Model of an ion on sidebands of two modes with a Stark term and a Kerr term: fifth level of a sector

A doublet (σz = ±1, σ₊ = σ₋† = |↑⟩⟨↓|) couples to untruncated oscillators a and b. In units of a's quantum,
H = a†a + 0.5b†b + 1.5σz + 0.1σz a†a + 0.02a†²a² + 0.1(a²σ₊ + a†²σ₋) + 1.5(b†σ₊ + bσ₋).
Enclose the fifth-lowest eigenvalue E among the states that H connects to |0,0,↓⟩ (no quanta in a, none in b).

Bounds are rounded outwards (lower ones down, upper ones up). Gaps come from the printed numbers.

a²σ₊ annihilates |0,0,↓⟩, and b†σ₊ and a†²σ₋ alternately generate |0,0,↓⟩, |0,1,↑⟩, |2,1,↓⟩, |2,2,↑⟩, |4,2,↓⟩, …. In this chain d(n) = ⟨n|H|n⟩ and β(n) = ⟨n−1|H|n⟩², counting sites from 0.
|2j,j,↓⟩: d(2j) = 2j + 0.5j − 1.5 − 0.1(2j) + 0.02(2j)(2j−1) = 0.08j² + 2.26j − 1.5, β(2j) = 0.01(2j)(2j−1).
|2j,j+1,↑⟩: d(2j+1) = 2j + 0.5(j+1) + 1.5 + 0.1(2j) + 0.02(2j)(2j−1) = 0.08j² + 2.66j + 2, β(2j+1) = 2.25(j+1).
Thus d = −1.5, 2, 0.84, 4.74, 3.34, 7.64, 6, 10.7, … and β = 0, 2.25, 0.02, 4.5, 0.12, 6.75, 0.3, 9, ….

For any weight q > 0, a link can lower the energy by at most qψ(n)² + (β/q)ψ(n−1)², by a completed square. So H ≥ diag R, with R(n) = d(n) − q(n) − β(n+1)/q(n+1) and q(0) = 0. For the tail, q(2j) = 0.25(2j) and q(2j+1) = 1.25(j+1) give
R(2j) = 0.08j² + 2.26j − 1.5 − 0.25(2j) − 1.8 = 0.08j² + 1.76j − 3.3,
R(2j+1) = 0.08j² + 2.66j + 2 − 1.25(j+1) − 0.04(2j+1) = 0.08j² + 1.33j + 0.71.
Beyond site 10, R(n) ≥ R(11) = 9.36 ≥ x = 4.476, so there the pivots of H − x, eliminated inwards by p(n) = d(n) − x − β(n+1)/p(n+1), are at least q(n). From q(11) = 7.5, rounding down:
p(10): 7.324 − 13.5/7.5 → 5.524
p(9): 9.444 − 0.9/5.524 → 9.281
p(8): 4.344 − 11.25/9.281 → 3.131
p(7): 6.224 − 0.56/3.131 → 6.045
p(6): 1.524 − 9/6.045 → 0.035
p(5): 3.164 − 0.3/0.035 → −5.408
p(4): −1.136 + 6.75/5.408 → 0.112
p(3): 0.264 − 0.12/0.112 → −0.808
p(2): −3.636 + 4.5/0.808 → 1.933
p(1): −2.476 − 0.02/1.933 → −2.487
p(0): −5.976 + 2.25/2.487 → −5.072
With four negative pivots, Sylvester's law of inertia allows at most four levels below x, so E ≥ 4.476.

Cutting the chain after site 10 can only raise each level (Ritz). At x = 4.478, rounding up:
p(10): 7.322 → 7.322
p(9): 9.442 − 0.9/7.322 → 9.32
p(8): 4.342 − 11.25/9.32 → 3.135
p(7): 6.222 − 0.56/3.135 → 6.044
p(6): 1.522 − 9/6.044 → 0.033
p(5): 3.162 − 0.3/0.033 → −5.928
p(4): −1.138 + 6.75/5.928 → 0.001
p(3): 0.262 − 0.12/0.001 → −119.738
p(2): −3.638 + 4.5/119.738 → −3.6
p(1): −2.478 + 0.02/3.6 → −2.472
p(0): −5.978 + 2.25/2.472 → −5.067
Five are negative, so E < 4.478.

Likewise, with more digits and enough sites to converge, for levels 1 to 6:
level | uncoupled | lower | upper
1 | −1.5 | −2.0560 | −2.0559
2 | 0.84 | −0.1036 | −0.1035
3 | 2 | 2.0826 | 2.0827
4 | 3.34 | 2.5597 | 2.5598
5 | 4.74 | 4.4766 | 4.4767
6 | 6 | 5.6906 | 5.6907
Levels 3 and 4 stay at least 0.477 apart.

Levels 4 to 6 have the mean spacing D ≈ 1.57. Each row is a separate certificate, whose pivots keep more digits than the worked ones.
last site kept | lower (pivots) | upper (chain cut there) | gap/D | time
4 | 2.70 (tail) | 5.72 | 1.9 | 4 ms
5 | 2.70 (tail) | 5.69 | 1.9 | 4 ms
7 | 4.456 | 4.511 | 0.035 | 5 ms
8 | 4.468 | 4.487 | 0.012 | 4 ms
10 | 4.476618 | 4.476676 | 3.7e-5 | 3 ms
12 | 4.476645552 | 4.476645624 | 4.6e-8 | 4 ms
(tail): set by the least R further out.

The uncertified eigenvector's largest weights are 78% on |6,3,↓⟩ and 19% on |6,4,↑⟩, with ⟨a†a⟩ ≈ 5.99, ⟨b†b⟩ ≈ 3.19 and ⟨σz⟩ ≈ −0.606.